The mixture A₂B in a one-dimensional trap, with Gaussian forces

Two bosons A of mass 3 and one particle B of mass 4 move in ℝ, each with p²/2m + ½mx² (ħ = ω = 1). A pair at distance r has V = 0 for AA and V = 2 exp(−r²) for AB. E is the ground-state energy.

Bounds, including those on the pairs' levels, are rounded outwards (lower ones down, upper ones up); a tiny safety margin can shift even round values. The gap and percentages come from the printed numbers.

The total mass is 6 + 4 = 10. Post's identity makes H − 1/2 a sum of pair terms ½wp² + ½kr² + V, with k = mm′/10 and w = (m + m′)²/(10mm′). Bazley's projection certifies their levels.
pair | number | k | w | √(wk) | first order | level ≥
AA | 1 | 9/10 | 2/5 | 0.6000 | 0.3000 + 0 | 0.2999
AB | 2 | 6/5 | 49/120 | 0.7000 | 0.3500 + 1.5894 | 1.7124
So E ≥ 0.5 + 0.2999 + 2 × 1.7124 = 4.2247.

The internal kinetic energy of A₂ can be reshared, since any normalized mix of pᵢ − P/N, pⱼ − P′/N′ and two species' relative momentum is conjugate to r, with P and P′ their total momenta. A share s from N bosons of total mass M gives like pairs w = 4s/M, and n unlike pairs √w = Σ√(s(N − 1)²/Mn) + √((M + M′)²/10MM′n). A gives 0.78 (was 3/5) to AA and 0.22 (was 2/5) to AB (0.20 s to optimize).
pair | w, rounded down | √(wk) | first order | level ≥
AA | 0.78 × 2/3 ≥ 0.52000 | 0.6841 | 0.3421 + 0 | 0.3420
AB | [√(0.22 × 1/12) + √(5/24)]² ≥ 0.35026 | 0.6483 | 0.3242 + 1.6115 | 1.6959
Now E ≥ 0.5 + 0.3420 + 2 × 1.6959 = 4.2338.

From above take exp(−½Σar²), with a = 1 for AA and 0.41 for AB. A pair has ⟨r²⟩ = (1/2)R and ⟨exp(−r²)⟩ = (1 + R)^(−1/2), where R is its resistance in a network of conductances a. Modes within A have stiffness 2 × 1 + 1 × 0.41 = 2.41. Energies are rounded up.
pair | R | (1/4)a(1/m + 1/m′) | (1/4)kR | ⟨V⟩ | all such pairs
AA | 2/2.41 ≈ 0.8299 | 0.1667 | 0.1868 | 0 | 0.3535
AB | (1/2)/2.41 + 1/0.8200 ≈ 1.427 | 0.0598 | 0.4281 | 1.2838 | 3.5434
With the centre of mass, E ≤ 4.3969.

So 4.2338 ≤ E ≤ 4.3969. The gap 0.1631 is 6.3% of the trial state's Σ|⟨V⟩| = 2.57, and resharing closed 5% of Post's. Gaussians of the unrounded widths overshoot the reshared levels by totals of 0.0015 for AA and 0.1547 for AB, leaving 0.0069 for the trial state's extra kinetic energy and rounding.

Changing only AB gives:
V for AB | A's share to AB | Post | reshared | upper
−2 exp(−r²) | 0.67 | −1.854 | −1.828 | −1.824
exp(−r²) | 0.19 | 3.004 | 3.015 | 3.028
4 exp(−r²) | 0.61 | 5.540 | 5.554 | 6.708